A characteristic polynomial for Rydberg atoms with blockade on a pentagon

The bonds ⟨ij⟩ are 1–2, 1–5, 2–3, 3–4, 4–5. Each atom is 0 or 1 (excited, at energy δ), and bonded atoms are never both excited. Each allowed flip has amplitude −g. Enclose the lowest eigenvalue E₀ for
  (a) g = 2; δ = 1
  (b) g = 1; δ = −2

Bounds are rounded outwards (lower ones down, upper ones up). Percentages come from the rounded numbers as printed.

(a) No off-diagonal element is positive, so by Perron–Frobenius some ground state is nonnegative and has every symmetry. Up to the site permutations (1 2 3 4 5) and (1 2)(3 5), the amplitudes (with their weights) are ψ₁ on 00000 (1), ψ₂ on 10000 (5), ψ₃ on 10100 (5). The weight w counts the configurations that share an amplitude. H is symmetric for the squared norm Σ wψ², and ⟨H⟩ = Σ wψ(Hψ)/Σ wψ². On the amplitudes, H acts as
  (Hψ)₁ = −10ψ₂
  (Hψ)₂ = −2ψ₁ + ψ₂ − 4ψ₃
  (Hψ)₃ = −4ψ₂ + 2ψ₃
The sums of the principal minors, size by size, are 1 + 2 = 3; −20 − 14 = −34; −40. So q(x) = det(x − H) = x³ − 3x² − 34x + 40.

Expand about a whole number just below the spectrum: q(−6 + u) = u³ − 21u² + 110u − 80. The roots u are real because H is Hermitian, and positive because the signs alternate. With cₖ the coefficient of uᵏ, Σ 1/u = −c₁/c₀ and Σ 1/u² = (c₁² − 2c₀c₂)/c₀², and each sum exceeds the term of the lowest root. Σ 1/u = 11/8 gives E₀ ≥ −5.2728 (Newton's step), and Σ 1/u² = (110² − 2·80·21)/80² gives E₀ ≥ −6 + 80/√8740 ≥ −5.1443. The quotient of the sums is a weighted mean of the roots, so E₀ ≤ −6 + 110·80/8740 ≤ −4.9931. The trial state ψ = (10, 5, 3) has Hψ = (−50, −27, −14) and ⟨H⟩ = (−500 − 675 − 210)/(100 + 125 + 45) = −277/54 ≤ −5.1296.

Hence −5.1443 ≤ E₀ ≤ −5.1296, a gap of 0.29% of the trial energy's depth below the best unsymmetrized configuration (at 0). Numerically (uncertified) E₀ ≈ −5.1361, so the lower bound has 56% of the slack.

(b) Now
  (Hψ)₁ = −5ψ₂
  (Hψ)₂ = −ψ₁ − 2ψ₂ − 2ψ₃
  (Hψ)₃ = −2ψ₂ − 4ψ₃
The minors add to −2 − 4 = −6; −5 + 4 = −1; 20. So q(x) = x³ + 6x² − x − 20.

Now q(−6 + u) = u³ − 12u² + 35u − 14. Σ 1/u = 5/2 gives E₀ ≥ −5.6000, and Σ 1/u² = (35² − 2·14·12)/14² gives E₀ ≥ −6 + 14/√889 ≥ −5.5305. Their quotient gives E₀ ≤ −6 + 35·14/889 ≤ −5.4488. The trial state ψ = (6, 7, 9) has Hψ = (−35, −38, −50) and ⟨H⟩ = (−210 − 1330 − 2250)/(36 + 245 + 405) = −1895/343 ≤ −5.5247.

Hence −5.5305 ≤ E₀ ≤ −5.5247, a gap of 0.38% of the trial energy's depth below the best unsymmetrized configuration (at −4). Numerically E₀ ≈ −5.52602, so the lower bound has 77% of the slack.